47 particles with the inverse-cube repulsion 1/r³ in a periodic 2D cell

47 identical classical particles lie in a periodic cell of area 47, which is a 1 : √2 rectangle. They and their images interact by v(r) = 1/r³. Enclose e₀, the least value of the energy per particle e.

Bounds, including those on the frustration, are rounded outwards (lower ones down, upper ones up). Gaps come from the printed bounds.

The edges are 5.765, 8.153, and the wave exp(2πik·x) with indices (n₁ n₂) has k² = q/66.468, where q = 2n₁² + n₂². Take Ewald's split v = s + w with s = ∫ exp(−τr²) τ^(1/2) dτ/Γ(3/2) over τ > π, and let a hat denote the Fourier transform. Then e = b + ½ Σ s(r) + ½ Σ m ŵ(k). The first sum is over a particle's partners and images, averaged over particles, and the second over k ≠ 0, with m = |Σ exp(2πik·x)|²/2209. The constant is b = [ŵ(0) − w(0)]/2 = 4.18879. Both sums are nonnegative, so e₀ ≥ 4.188.

A Bravais lattice fits if its reciprocal basis has integer indices with determinant ±47. The best found are:
basis | q | first three r (partners) | ½ Σ s | ½ Σ m ŵ | e, at most
(1 8) (6 1) | 66, 73 | 0.996 (2), 1.048 (2), 1.22 (2) | 0.1808 | 0.1158 | 4.4854
(5 −4) (3 7) | 66, 67 | 0.996 (2), 1.004 (2), 1.393 (2) | 0.2010 | 0.1267 | 4.5165
(5 3) (4 −7) | 59, 81 | 0.942 (2), 1.104 (2), 1.239 (2) | 0.21192 | 0.13132 | 4.5321
(2 −7) (5 6) | 57, 86 | 0.926 (2), 1.137 (2), 1.22 (2) | 0.227 | 0.138 | 4.554
The best of 304 numerical descents is lower by 0.0179. A particle's nearest partners average 0.17 at 0.93–0.94, 0.085 at 0.96, 0.085 at 0.98, 5.06 at 1.01–1.14, 0.085 at 1.15 and 0.26 at 1.17–1.19, and its verified energy gives e₀ ≤ 4.4675.

Following Delsarte and Yudin, move a function g(x) = Σ g_k cos(2πk·x)/47 from the first sum to the second. Both stay nonnegative if g lies below s summed over images and g_k ≥ −ŵ(k), and the bound rises by [g₀ − g(0)]/2. Linear programs find g, and Taylor bounds on boxes prove the inequality. Gaps are relative to the 0.279 between b and the upper bound. Unused waves have g_k = 0, so their ½ Σ m ŵ is dropped, which is listed for the best trial on the same scale. The relaxed (dual) optimum can give an unused wave an impossible m ≤ −0.002, and the first with k² < 5.5 is named.
q up to | waves | lower bound | gap | dropped | violated | seconds
22 | 50 | 4.216 | 90% | 39% | m(2 4) = −0.49 | 0.2
44 | 100 | 4.312 | 56% | 39% | m(4 4) = −0.66 | 0.4
73 | 164 | 4.340 | 46% | 11% | m(4 8) = −0.22 | 0.6
147 | 328 | 4.4452 | 8.0% | under 0.1% | m(5 10) = −0.065 | 0.6
219 | 492 | 4.4488 | 6.7% | under 0.1% | m(1 15) = −0.0021 | 2.3
332 | 740 | 4.4490 | 6.6% | under 0.1% | m(12 7) = −0.011 | 3.8
So 4.4490 ≤ e₀ ≤ 4.4675.

Some waves of the best certificate, with m averaged over those related by symmetry (uncertified; 0 means zero within the solvers' tolerance):
indices | number | q | k | ŵ | ŵ + g_k | m, relaxed | m, trial
(0 1) | 2 | 1 | 0.123 | 8.31 | 9.05 | 0 | 8×10⁻⁷
(1 0) | 2 | 2 | 0.173 | 6.89 | 7.58 | 0 | 3×10⁻⁵
(1 1) | 4 | 3 | 0.212 | 5.92 | 6.56 | 0 | 2×10⁻⁵
(5 1) | 4 | 51 | 0.876 | 0.156 | 0.0795 | 0 | 0.0051
(5 3) | 4 | 59 | 0.942 | 0.0961 | 0.026 | 0 | 0.0001
(0 8) | 2 | 64 | 0.981 | 0.0715 | 0.0016 | 0 | 0.015
(1 8) | 4 | 66 | 0.996 | 0.0636 | 0.00086 | 0 | 0.020
(5 4) | 4 | 66 | 0.996 | 0.0636 | 0.0026 | 0 | 1×10⁻⁵
(3 7) | 4 | 67 | 1.004 | 0.0599 | 0.0015 | 0 | 0.027
(4 6) | 4 | 68 | 1.011 | 0.0565 | 0 | 0.022 | 0.011
(2 8) | 4 | 72 | 1.041 | 0.0448 | 0 | 0.28 | 0.29
(6 0) | 2 | 72 | 1.041 | 0.0448 | 0 | 0.086 | 0.074
(6 1) | 4 | 73 | 1.048 | 0.0423 | 0 | 0.16 | 0.40
(5 5) | 4 | 75 | 1.062 | 0.0377 | 0 | 0.15 | 5×10⁻⁵
(6 2) | 4 | 76 | 1.069 | 0.0356 | 0 | 0.14 | 0.046
(0 9) | 2 | 81 | 1.104 | 0.0268 | 0 | 0.13 | 0.0097
(4 7) | 4 | 81 | 1.104 | 0.0268 | 0 | 0.28 | 0.34
(6 3) | 4 | 81 | 1.104 | 0.0268 | 0 | 0.13 | 3×10⁻⁵
(3 8) | 4 | 82 | 1.111 | 0.0253 | 0 | 0.13 | 0.13
(1 9) | 4 | 83 | 1.117 | 0.0239 | 0 | 0.076 | 0.017
(5 6) | 4 | 86 | 1.137 | 0.0202 | 0 | 0.023 | 0.0016
Over all waves, and from unrounded values, the trial's ½ Σ (ŵ + g_k) m is 43% of the gap, with 4% from (5 1), and its pairs' s − g is the rest.

The infinite triangular crystal has e = 4.4464. This cell provably frustrates it, by between 0.0026 and 0.022 per particle.